Casimir bounds for a Heisenberg magnet on two tetrahedra that share a corner

Site i has spin sᵢ and spin vector Sᵢ (ħ = 1). Enclose the lowest eigenvalue E₀ of
  H = 4S₁·S₂ + 4S₁·S₃ + S₁·S₄ + 2S₂·S₃ + 2S₂·S₄ + 2S₃·S₄ + 2S₄·S₅ + 2S₄·S₆ + 2S₄·S₇ + 2S₅·S₆ + 2S₅·S₇ + 2S₆·S₇, with all spins 1/2

Bounds are rounded outwards (lower ones down, upper ones up). Percentages come from the rounded numbers as printed.

Giving each term its own lowest eigenvalue, E₀ ≥ −81/4. Larger blocks can do better, and the addition of angular momenta solves some of them.

If the spins of two groups of sites add up to p ≥ q, the scalar product of their spin vectors is at least −q(p + 1). Allowing stars (a site with some of its neighbours), write H as the sum of the left sides in
  3S₁·(S₂ + S₃) ≥ −3·(1/2)·2 = −3
  S₂·(S₁ + S₃ + S₄) ≥ −(1/2)·(5/2) = −5/4
  S₃·(S₁ + S₂ + S₄) ≥ −5/4
  S₄·(S₁ + S₂ + S₃ + S₅ + S₆ + S₇) ≥ −(1/2)·4 = −2
  S₅·(S₄ + S₆ + S₇) ≥ −5/4
  S₆·(S₄ + S₅ + S₇) ≥ −5/4
  S₇·(S₄ + S₅ + S₆) ≥ −5/4
The shared terms add up: 3 + 1 = 4 for S₁·S₂, S₁·S₃; 1 + 1 = 2 for S₂·S₃, S₂·S₄, S₃·S₄, S₄·S₅, S₄·S₆, S₄·S₇, S₅·S₆, S₅·S₇, S₆·S₇. So E₀ ≥ −45/4 = −11.25.

Over all pairs of a group with total spin S, Σ Sᵢ·Sⱼ = [S(S+1) − Σ sᵢ(sᵢ+1)]/2. Allowing fully connected groups, write H as the sum of the left sides in
  S₁·(S₂ + S₃) ≥ −(1/2)·2 = −1
  S₂·(S₁ + S₄) ≥ −1
  S₃·(S₁ + S₄) ≥ −1
  S₁·S₂ + S₁·S₃ + S₂·S₃ ≥ (3/4 − 3·(3/4))/2 = −3/4
  S₁·S₂ + S₁·S₃ + S₁·S₄ + S₂·S₃ + S₂·S₄ + S₃·S₄ ≥ (0 − 4·(3/4))/2 = −3/2
  2[S₄·S₅ + S₄·S₆ + S₄·S₇ + S₅·S₆ + S₅·S₇ + S₆·S₇] ≥ 2(0 − 4·(3/4))/2 = −3
Here 1 + 1 + 1 + 1 = 4 for S₁·S₂, S₁·S₃; 1 + 1 = 2 for S₂·S₄, S₃·S₄, S₂·S₃. So E₀ ≥ −33/4 = −8.25. Allowing bipartite blocks (two groups with every bond between them) gains nothing.

For an upper bound, take a + b − c − d, where a = (1,2)(3,4)(5,6), b = (1,3)(2,4)(5,6), c = (1,2)(4,7)(5,6), d = (1,3)(4,7)(5,6) are products of singlets (↑↓ − ↓↑)/√2, with the free spin up. Between two of them, Sᵢ·Sⱼ is −3/4 or 3/4 times the overlap if their bonds link i to j in an odd or even number of steps, and otherwise 0. So
  ⟨a|H|a⟩ = (3/4)(−4 − 2 − 2) = −6
  ⟨a|b⟩ = 1/2, ⟨a|H|b⟩ = (3/8)(−4 − 4 + 1 + 2 − 2 − 2 − 2) = −33/8
  ⟨a|c⟩ = −1/2, ⟨a|H|c⟩ = (−3/8)(−4 − 2 − 2 − 2) = 15/4
  ⟨a|d⟩ = −1/4, ⟨a|H|d⟩ = (−3/16)(−4 − 4 + 1 + 2 − 2 − 2 − 2 − 2) = 39/16
  ⟨b|H|b⟩ = (3/4)(−4 − 2 − 2) = −6
  ⟨b|c⟩ = −1/4, ⟨b|H|c⟩ = (−3/16)(−4 − 4 + 1 + 2 − 2 − 2 − 2 − 2) = 39/16
  ⟨b|d⟩ = −1/2, ⟨b|H|d⟩ = (−3/8)(−4 − 2 − 2 − 2) = 15/4
  ⟨c|H|c⟩ = (3/4)(−4 − 2 − 2) = −6
  ⟨c|d⟩ = 1/2, ⟨c|H|d⟩ = (3/8)(−4 − 4 + 2 − 2 − 2) = −15/4
  ⟨d|H|d⟩ = (3/4)(−4 − 2 − 2) = −6
and ⟨H⟩ = [−6 + 2·(−33/8) − 2·(15/4) − 2·(39/16) − 6 − 2·(39/16) − 2·(15/4) − 6 + 2·(−15/4) − 6]/[1 + 2·(1/2) − 2·(−1/2) − 2·(−1/4) + 1 − 2·(−1/4) − 2·(−1/2) + 1 + 2·(1/2) + 1] = −43/6 ≤ −7.1666.

Hence −8.25 ≤ E₀ ≤ −7.1666, a gap of 15% of the trial energy's depth below the spectrum's mean (at 0). Numerically (uncertified) E₀ ≈ −7.1829, so the lower bound has 98% of the slack.